Moment hierarchy for the spin-1/2 Heisenberg model on the frustrated bilayer kagome lattice, J = (1, 0.6, 0.8)

Spins 1/2 sit on the infinite frustrated bilayer kagome lattice. Its 2D cell has six sites (A1 to A6), and A3(−1,1) is A3 shifted by (−1,1) cells. Each cell's 27 bonds form three symmetry classes:
class 1, J₁ = 1: A1–A3, A1–A3(−1,1), A1–A5, A1–A5(0,1), A2–A4, A2–A4(1,−1), A2–A6, A2–A6(1,0), A3–A5, A3–A5(1,0), A4–A6, A4–A6(0,1) (in a layer, making separate nets)
class 2, J₂ = 0.6: A1–A4, A2–A3, A5–A6 (rungs, making dimers)
class 3, J₃ = 0.8: A1–A2, A1–A2(−1,1), A1–A6, A1–A6(0,1), A2–A5, A2–A5(1,0), A3–A4, A3–A4(1,−1), A3–A6, A3–A6(1,0), A4–A5, A4–A5(0,1) (diagonals between the layers, making a connected net)
H = Σ J Sᵢ·Sⱼ counts each bond once, with ħ = 1. Bound the ground-state energy per site, e.

Bounds and proved ranges are rounded outwards (lower ends down, upper ends up), and a tiny safety margin can shift even round values. Gaps and percentages come from the printed numbers.

Let c₁, c₂, c₃ be the means of ⟨S·S⟩ over each class. Then e = 2c₁ + 0.3 c₂ + 1.6 c₃. Adding angular momenta shows 3c₁ ≥ −3/4 on a triangle (A1, A3, A5), c₁ + 2c₃ ≥ −3/4 on a triangle (A1, A2, A6) and 4c₁ + 2c₂ + 4c₃ ≥ −3/2 on a 5-site simplex (A1, A2, A4, A5, A6). Multiplying by 0.3, 0.5 and 0.15 and summing gives e ≥ −0.8250.

Any state bounds e from above. These repeat a unit along the given cell vectors, perhaps with commuting or disjoint gates on top, so that interval arithmetic can evaluate them on the infinite lattice.
optimized unit | repeated by | e ≤
six unentangled spins | (1,0) (0,1) | −0.375 + 10⁻⁶
six spins with 27 commuting gates exp(−iθSᶻSᶻ), one a bond, in local axes | (1,0) (0,1) | −0.4937
one 16-site and one 8-site cluster | (2,−2) (1,1) | −0.4705
one 16-site and one 8-site cluster joined by five 4-site gates | (2,−2) (1,1) | −0.5104

The matrix ⟨P†Q⟩ over any list of operators is positive semidefinite in every state. A ground state averaged over symmetries keeps its energy, so entries can be equated under translations and 24 point operations, and many vanish or coincide by spin symmetries and time reversal. Optimizing over the remaining entries, or moments, is a semidefinite program, whose dual certificate is verified in interval arithmetic. The list is centred on A1, with 1 included, and reach is the sum of an operator's sites' distances from the centre, in bonds. For example, with A1, A3, A4 as sites 0 to 2, the matrix's real part, summed over components, includes
P \ Q | S₀ | S₁ | S₂ | iS₀×S₁ | iS₀×S₂
S₀ | 3/4 | c₁ | c₂ | −c₁ | −c₂
S₁ | c₁ | 3/4 | c₃ | c₁ | 0
S₂ | c₂ | c₃ | 3/4 | 0 | c₂
iS₀×S₁ | −c₁ | c₁ | 0 | 3/8 − (1/2)c₁ | (1/2)c₃
iS₀×S₂ | −c₂ | 0 | c₂ | (1/2)c₃ | 3/8 − (1/2)c₂

rung | operators added (how many) | moments | e ≥ | relative gap to −0.5104 | uncertified c₁, c₂, c₃ | seconds
1 | Sᵢ to reach 1 (10) | 7 | −1.1251 | 120% | −0.38, 0.75, −0.38 | <0.1
2 | Sᵢ to reach 3 (54) | 41 | −1.1251 | 120% | −0.38, 0.75, −0.38 | <0.1
3 | Sᵢ·Sⱼ on bonds to reach 3 (61) | 159 | −0.7251 | 42% | −0.24, 0.24, −0.20 | <0.1
4 | Sᵢ×Sⱼ on bonds to reach 4 (85) | 492 | −0.6478 | 27% | −0.22, 0.24, −0.17 | 0.3
5 | rank-2 SᵢSⱼ on bonds to reach 3 (61) | 492 | −0.6467 | 27% | −0.22, 0.24, −0.18 | 0.3
6 | products of spins two steps apart to reach 2 (96) | 1021 | −0.6403 | 25% | −0.21, 0.24, −0.18 | 1
7 | three-spin products to reach 2 (144) | 1331 | −0.6186 | 21% | −0.20, 0.25, −0.18 | 2
8 | Sᵢ·Sⱼ on bonds to reach 7 (283); Sᵢ×Sⱼ on bonds to reach 6 (203); rank-2 SᵢSⱼ on bonds to reach 7 (283); products of spins two steps apart to reach 4 (456) | 6768 | −0.6052 | 19% | −0.20, 0.25, −0.18 | 110
Rank 2 is the symmetric traceless part of the tensor product, and pairs two steps apart get all three products. Three-spin products live on connected triples, as Sᵢ(Sⱼ·Sₖ) and Sᵢ·(Sⱼ×Sₖ). The levels of a bond require −c₂ ≥ −0.25, but rungs 1 and 2 have −0.75 and −0.75. Rung 3 has −0.24.

Starting from rung 7's −0.6186, each group of operators is either dropped or extended by one shell, and the extensions' gains were used to choose rung 8:
operators | e ≥ if dropped | next reach (how many) | moments | e ≥ if extended
Sᵢ | −0.6276 | 4 (90) | 1995 | −0.6186
Sᵢ·Sⱼ on bonds | −0.6188 | 4 (85) | 1464 | −0.6186
Sᵢ×Sⱼ on bonds | −0.6279 | 5 (149) | 1983 | −0.6071
rank-2 SᵢSⱼ on bonds | −0.6187 | 4 (85) | 1464 | −0.6186
products of spins two steps apart | −0.6233 | 3 (240) | 1979 | −0.6157
three-spin products | −0.6403 | not run | – | –
Dropping three-spin products costs most, 0.0217 or 20% of that rung's gap. Of the extensions that were run, that of Sᵢ×Sⱼ on bonds gains most, 0.0115 or 11% of that rung's gap. Adding Sᵢ·Sⱼ on bonds gained 0.4 at first, but only 0.0002 of that is lost by dropping them now.

Rung 8 raises the −0.8250 worked out above to −0.6052, with a separate certificate that isn't printed. So −0.6052 ≤ e ≤ −0.5104, which is 0.1354 to 0.2302 below the unentangled state's −0.375. Diagonalizing 18 sites with periods (1,1) (1,−2) gives an uncertified −0.5855. Minimizing and maximizing a mean under rung 7 and e ≤ −0.5104 bounds it too.
symmetry-averaged mean | rung 8, uncertified | best trial state | proved range
c₁ | −0.196 | −0.176 | −0.239 to −0.061
c₂ | 0.247 | 0.228 | ≥ −0.099
c₃ | −0.179 | −0.142 | −0.265 to −0.019
S·S on A1–A3(−1,0) (2 steps) | 0.061 | not run | −0.183 to 0.247
S·S on A1–A1(0,1) (2 steps) | 0.062 | not run | −0.191 to 0.247
S·S on A1–A1(1,0) (3 steps) | −0.026 | not run | ≥ −0.477
S·S on A1–A4(1,0) (3 steps) | −0.027 | not run | not run
S·S on A1–A1(1,1) (4 steps) | −0.005 | not run | not run

At other values of J₂, rung 7 and a state with commuting gates, its repeating unit and angles chosen afresh for each row, give these bounds, beside the rung's uncertified means:
J₂ | e ≥ | e ≤ | relative gap | c₁ | c₂ | c₃ | S·S on A1–A3(−1,0)
0 | −0.6930 | −0.5677 | 22% | −0.20 | 0.25 | −0.19 | 0.07
0.2 | −0.6681 | −0.5429 | 23% | −0.20 | 0.25 | −0.18 | 0.07
0.4 | −0.6433 | −0.5182 | 24% | −0.20 | 0.25 | −0.18 | 0.07
0.8 | −0.5941 | −0.4693 | 27% | −0.20 | 0.24 | −0.18 | 0.06
1 | −0.5700 | −0.4452 | 28% | −0.21 | 0.24 | −0.17 | 0.06
1.4 | −0.5562 | −0.4561 | 22% | −0.18 | −0.40 | 0.05 | 0.04